Ground-space overlaps and the gap of a 5-state chain with a matrix-product ground state

On an infinite chain with the states |0⟩, |1⟩, |2⟩, |3⟩, |4⟩, Ω has amplitudes ⋯A(s₁)A(s₂)⋯, where
A(0) = [[0,1,0], [0,0,1], [−1,0,0]]
A(1) = [[0,2,0], [0,0,0], [−1,0,0]]
A(2) = [[0,0,0], [1,0,0], [0,1,0]]
A(3) = [[1,0,0], [0,−1,0], [0,0,0]]
A(4) = [[0,0,1], [−1,0,0], [0,1,0]]
In H = Σhᵢ, each h projects 2 adjacent sites on the kernel of their density matrix in Ω. Bound the bulk gap Δ.

All bounds are rounded outwards (lower ones down, upper ones up). Percentages come from the printed bounds.

The entries of A(s₁)A(s₂) give the 2-site states that occur in Ω:
(1,1): |02⟩ − |04⟩ + 2|12⟩ − 2|14⟩ + |33⟩ − |40⟩ − |41⟩
(1,2): −|03⟩ − 2|13⟩ + |30⟩ + 2|31⟩ + |42⟩ + |44⟩
(1,3): |00⟩ + 2|10⟩ + |34⟩
(2,1): −|00⟩ − |01⟩ + |23⟩ − |32⟩ + |34⟩ − |43⟩
(2,2): |02⟩ + |04⟩ + |20⟩ + 2|21⟩ + |33⟩ − |40⟩ − 2|41⟩
(2,3): |24⟩ − |30⟩ − |44⟩
(3,1): −|03⟩ − |13⟩ + |22⟩ − |24⟩ + |42⟩ − |44⟩
(3,2): −|00⟩ − 2|01⟩ − |10⟩ − 2|11⟩ − |23⟩ − |43⟩
(3,3): −|04⟩ − |14⟩ + |20⟩ + |40⟩
They span 9 of 25 dimensions. Products of length 2 span all 3×3 matrices and 3 sites have exactly 9 zero-energy states. So on any longer stretch those differ only by their end indices, and Ω is the infinite chain's only one.

Lower bounds. Let εₘ be the least nonzero level of m consecutive terms with open ends. Terms more than 1 apart commute, so their products are ≥ 0, and ‖h‖ ≤ 1. Squaring the block and adding its translates, as Knabe did, then gives Δ ≥ (mεₘ − 1)/(m − 1), which no length below makes positive. A semidefinite program also finds a γ for which H² − γH splits into positive m-term pieces and positive distant products, so Δ ≥ γ.
m | largest matrix | εₘ ≥ | unknowns in the program | γ | seconds
2 | 42 | 0.0876 | 51 | fails (≈ −0.38) | 0.06
3 | 209 | 0.0855 | 2301 | 0.0609 | 7

The transfer map E(X) = ΣA(s)XA(s)ᵀ is [[1,5,1], [2,1,1], [2,2,0]] on X₁₁,X₂₂,X₃₃ and [[−1,1,−1], [0,0,−1], [−3,1,0]] on X₁₂,X₂₃,X₃₁ (likewise transposed). From (x + 2)(x + 1)³(x − 5)(x² − 2)² = 0 its top eigenvalue is λ = 5, with left eigenvector L = diag(2, 3, 1) and right R = diag(3, 2, 2). The next in modulus is −2, so the correlation length is 1.09.

Inner products of n-site ground states are entries of Eⁿ, here block by block:
E²: [[13,12,6], [6,13,3], [6,12,4]]; [[4,−2,0], [3,−1,0], [3,−3,2]]
E³: [[49,89,25], [38,49,19], [38,50,18]]; [[−4,4,−2], [−3,3,−2], [−9,5,0]]
They fix δ = ‖G_XY G_YZ − G_XYZ‖, where G projects on the zero-energy states of adjacent stretches X, Y, Z. Following Fannes, Nachtergaele and Werner, cover the chain by blocks XY of m terms, s = |X| = |Z| sites apart. Each is at least εₘ(1 − G), and those projectors add up to an operator with gap at least 1 − 2δ. Averaging over the s placements gives Δ ≥ (s/m)εₘ(1 − 2δ):
2+1+2 sites: δ ≤ 0.793, no bound
2+2+2 sites: δ ≤ 0.318, Δ ≥ (2/3)·0.0855·0.364 ≥ 0.0207
Nachtergaele's martingale method instead sorts an excitation by the leftmost site Z at which it leaves the ground space. If YZ has n sites and m terms, X is infinite and δ√n < 1, then Δ ≥ εₘ(1 − δ√n)²/m:
∞+2+1 sites: δ ≤ 0.38, δ√3 ≤ 0.659, Δ ≥ 0.0876·0.341²/2 ≥ 0.00509
∞+3+1 sites: δ ≤ 0.135, δ√4 ≤ 0.27, Δ ≥ 0.0855·0.73²/3 ≥ 0.0151

One site has density matrix [[13,11,0,0,0], [11,19,0,0,0], [0,0,11,0,−7], [0,0,0,12,0], [0,0,−7,0,15]]/70. A single mode Σₓe^(ikx)(Oₓ − ⟨O⟩)Ω is orthogonal to Ω, so Δ is at most its energy f/S, where f and S are the Fourier sums over all x of ⟨O₀†HOₓ⟩ and of the connected Cₓ = ⟨O₀†Oₓ⟩. Cₓ and S come from unrounded values. The 9 best distinct bounds from the |s⟩⟨t|, with k the best multiple of π/2 or π/3 for each O:
O | ⟨O⟩ | C₀, C₁, C₂ | f | k | S | Δ ≤
|0⟩⟨2| | 0 | 11/70, 3/175, −2/875 | 0.1442 + 0.006813 cos k | 0 | 156/805 | 0.780
|1⟩⟨1| | 19/70 | 969/4900, −249/4900, 0.0195 | 0.2211 − 0.02906 cos k | π | 509/1400 | 0.689
|1⟩⟨2| | 0 | 11/70, 0, 1/250 | 0.1529 − 0.03407 cos k | 0 | 53/322 | 0.722
|1⟩⟨3| | 0 | 6/35, −8/175, 2/125 | 0.1473 − 0.01602 cos k | π | 254/805 | 0.518
|1⟩⟨4| | 0 | 3/14, 6/175, −3/350 | 0.2093 + 0.02578 cos k | π/3 | 0.2584 | 0.860
|4⟩⟨0| | 0 | 13/70, −1/175, 3/875 | 0.1859 + 0.01458 cos k | π | 657/3220 | 0.840
|4⟩⟨1| | 0 | 19/70, 6/175, −3/350 | 0.2660 + 0.01251 cos k | π/3 | 0.3155 | 0.863
|4⟩⟨2| | −1/10 | 103/700, −13/700, 41/3500 | 0.1565 + 0.0005204 cos k | π | 953/4200 | 0.688
|4⟩⟨3| | 0 | 6/35, −9/350, 17/1750 | 0.1644 − 0.01124 cos k | π | 29/115 | 0.697
Optimizing a plane wave of one tensor that replaces the A's on 1, 2, 3 sites (36, 180, 900 parameters, 7 s) gives Δ ≤ 0.0961, 0.0839, 0.0831 at k = π.

So 0.0609 ≤ Δ ≤ 0.0831, a width of 27% of the upper bound. Overlapping blocks reach 25% of the upper bound, and the martingale method 18%.